Choosing moments to bound the energy of a seven-site cluster with eight bonds in the Hubbard model

The seven sites have one orbital each, and the eight bonds are 1–2–3–4–5–6, 1–3, 2–5 and 2–7. The Hamiltonian is H = −t Σ hᵢⱼ + U Σ nᵢ↑nᵢ↓, where hᵢⱼ = Σσ (c†ᵢσ cⱼσ + h.c.) hops along a bond. Here t = 1 and U = 4, so energies are in units of t.

E₀ is the lowest energy of this finite lattice model with six electrons. Which of 10 families of constraints raise a lower bound on it most cheaply?

Bounds are rounded outwards (lower ones down, upper ones up). Unless stated otherwise, gaps and percentages come from the printed numbers.

The one-electron levels are −2.649, −1.110, −0.588, 0, 0.787, 1.306 and 2.254, so six free electrons close a shell below a gap of 0.588, at a total of −8.69. With the interaction, the best determinant found, which breaks spin symmetry with |n↑ − n↓| up to 0.89, gives E₀ ≤ −4.581, and a Lanczos vector of spin 0 over 1225 determinants gives E₀ ≤ −5.409. Their difference, 0.828, serves as the correlation energy.

A ground state makes the matrix ⟨A†B⟩ positive semidefinite for A, B in any list of operators, and has ⟨A†(Σnᵢ − 6)⟩ = 0, so the least ⟨H⟩ under these conditions is a lower bound. The first list has 1, cᵢσ, nᵢ, nᵢ↑nᵢ↓, cᵢ↑cᵢ↓, the spins Sᵢ and their adjoints. Averaging over spin rotations leaves 161 unknown moments, and the bound is −8.693. No state has the optimal moments found. They make site 5 empty, single and double with probabilities p₀ = 0.000, p₁ = 1.000 and p₂ = 0.000, for which Cauchy–Schwarz limits √(⟨h₂₅⟩² + ⟨h₄₅⟩² + ⟨h₅₆⟩²) to √(8p₁)(√p₀ + √p₂) = 0.00, yet they have √(0.578² + 0.988² + 1.582²) = 1.95.

At site 3 the equations of motion are
  [c₃↑, H] = −c₁↑ − c₂↑ − c₄↑ + 4n₃↓c₃↑,
  [n₃↓c₃↑, H] = 4n₃↓c₃↑ − (n₃↓c₁↑ − S⁻₃c₁↓ + c†₁↓c₃↑c₃↓) − (n₃↓c₂↑ − S⁻₃c₂↓ + c†₂↓c₃↑c₃↓) − (n₃↓c₄↑ − S⁻₃c₄↓ + c†₄↓c₃↑c₃↓).
They suggest some of these 10 candidates, each taken together with adjoints, spin-rotated images and i ↔ j:
- Hubbard operators: nᵢ↓cᵢ↑ on the 7 sites
- bond hops: c†ᵢσ cⱼσ′ on the 8 bonds
- spin-dressed electrons: Sᶻᵢcⱼ↑ + S⁻ᵢcⱼ↓ on the 8 bonds
- charge-dressed electrons: nᵢcⱼ↑ on the 8 bonds
- pair-dressed holes: c†ⱼ↓cᵢ↑cᵢ↓ on the 8 bonds
- exchange operators: Sᵢ·Sⱼ on the 8 bonds
- assisted hops: Σσ (nᵢ,−σ − ½)c†ᵢσ cⱼσ on the 8 bonds
- distant charge dressings: nᵢcₖ↑ on the 9 pairs i, k two bonds apart
- distant pairs: cᵢσ cₖσ′ on the 9 pairs i, k two bonds apart
- two-site density matrices: ρ ⪰ 0 on the 8 bonds

Each round tries every candidate left. The table gives the share of the remaining gap that it closes, and in brackets the moments that it adds. Of those that close at least 2% and a third of the round's largest share, the best per added moment is kept. A row ends when its family is kept. We stop after six rounds. Figures for sets whose bounds aren't printed use unrounded values.

candidate | round 1 | round 2 | round 3 | round 4 | round 5 | round 6
Hubbard operators | 78% (63) | 67% (39)
bond hops | 65% (226) | 49% (210) | 7% (210) | 4% (171) | 3% (143) | 4% (121)
spin-dressed electrons | 0% (202) | 38% (178) | 55% (252)
charge-dressed electrons | 37% (198) | 17% (174) | 13% (248) | 16% (364) | 25% (480)
pair-dressed holes | 47% (180) | 22% (164) | 10% (244) | 19% (360)
exchange operators | 0% (105) | 1% (105) | 0.1% (105) | 0% (102) | <0.1% (102) | <0.1% (80)
assisted hops | 44% (439) | 18% (415) | 1% (406) | 0.1% (400) | 1% (344) | <0.1% (272)
distant charge dressings | 0.1% (238) | 1% (238) | 10% (283) | 4% (483) | 7% (651) | 13% (589)
distant pairs | 0.1% (135) | 4% (135) | 1% (117) | 5% (117) | 5% (88) | 8% (88)
two-site density matrices | 41% (24)

round | added | moments | largest block | seconds for the kept set | E₀ ≥ | gap/correlation energy
1 | two-site density matrices | 185 | 14 | 0.07 | −7.346 | 234%
2 | Hubbard operators | 224 | 14 | 0.08 | −6.051 | 78%
3 | spin-dressed electrons | 476 | 30 | 0.2 | −5.698 | 35%
4 | pair-dressed holes | 836 | 46 | 0.6 | −5.642 | 28%
5 | charge-dressed electrons | 1316 | 62 | 1.2 | −5.583 | 21%
6 | distant pairs | 1404 | 62 | 1.5 | −5.569 | 19%

The spin-dressed electrons work together with the two-site density matrices: they raise the bound by under 0.001 in round 1, but by 0.728 in round 2. Once the Hubbard operators are in, the gain from bond hops falls from 0.945 to 0.044. Leaving one family out of the final set multiplies its gap by 1.00 (two-site density matrices), 3.3 (Hubbard operators), 3.0 (spin-dressed electrons), 1.43 (pair-dressed holes), 1.38 (charge-dressed electrons) and 1.09 (distant pairs).

Here are some uncertified moments of the optima found, beside the trial state's. Some spin correlations are left out.

moment | round 1 | round 2 | round 6 | trial state
⟨n₁⟩ | 0.727 | 0.766 | 0.780 | 0.738
⟨n₂⟩ | 0.839 | 0.814 | 0.805 | 0.815
⟨n₃⟩ | 0.784 | 0.792 | 0.796 | 0.789
⟨n₄⟩ | 0.924 | 0.875 | 0.887 | 0.903
⟨n₅⟩ | 0.986 | 0.880 | 0.908 | 0.922
⟨n₁↑n₁↓⟩ | 0.020 | 0.044 | 0.050 | 0.052
⟨n₂↑n₂↓⟩ | 0.043 | 0.082 | 0.085 | 0.091
⟨n₃↑n₃↓⟩ | 0.023 | 0.058 | 0.067 | 0.076
⟨n₄↑n₄↓⟩ | 0.025 | 0.037 | 0.048 | 0.053
⟨n₅↑n₅↓⟩ | 0.078 | 0.082 | 0.090 | 0.095
⟨h₁₂⟩ | 1.117 | 1.007 | 0.984 | 1.008
⟨h₁₃⟩ | 1.054 | 1.138 | 1.117 | 1.183
⟨h₂₃⟩ | 0.841 | 0.762 | 0.753 | 0.742
⟨h₂₅⟩ | 0.781 | 0.649 | 0.632 | 0.567
⟨h₂₇⟩ | 1.094 | 0.986 | 0.924 | 0.922
⟨S₁·S₂⟩ | – | – | −0.183 | −0.170
⟨S₁·S₃⟩ | – | – | −0.260 | −0.253
⟨S₂·S₃⟩ | – | – | −0.073 | −0.068
⟨S₂·S₅⟩ | – | – | −0.087 | −0.051

The mean occupations per one-electron orbital, each rounded on its own, are:

level | round 1 | round 2 | round 6 | trial state
−2.649 | 1.979 | 1.958 | 1.884 | 1.874
−1.110 | 1.968 | 1.702 | 1.700 | 1.728
−0.588 | 1.821 | 1.321 | 1.427 | 1.512
0.000 | 0.083 | 0.685 | 0.594 | 0.445
0.787 | 0.109 | 0.241 | 0.201 | 0.221
1.306 | 0.032 | 0.065 | 0.115 | 0.136
2.254 | 0.008 | 0.028 | 0.080 | 0.085

With the multipliers checked in interval arithmetic, the families kept give −5.569 ≤ E₀ ≤ −5.409. For other values of U, here is the bracket with the first list and Hubbard operators, and the share of it that one more family closes.

U | −8 | −2 | 1 | 2 | 8 | 16
E₀ ≤ | −26.438 | −11.919 | −7.522 | −6.618 | −4.251 | −3.463
E₀ ≥ | −27.134 | −12.235 | −7.653 | −6.985 | −5.302 | −4.634
bond hops | 1% | 0.1% | 0.2% | 3% | 5% | 3%
spin-dressed electrons | 12% | 29% | 62% | 61% | 61% | 62%
charge-dressed electrons | 30% | 30% | 26% | 20% | 24% | 36%
pair-dressed holes | 20% | 19% | 14% | 10% | 7% | 5%
exchange operators | 0% | 0% | 0% | 0% | 0% | 0%
assisted hops | 1% | 0% | 0% | 2% | 24% | 48%
distant charge dressings | 8% | 22% | 20% | 14% | 9% | 10%
distant pairs | 0% | 0% | 0% | 0% | 0% | 0%
two-site density matrices | 1% | 0.2% | 1% | 5% | 29% | 52%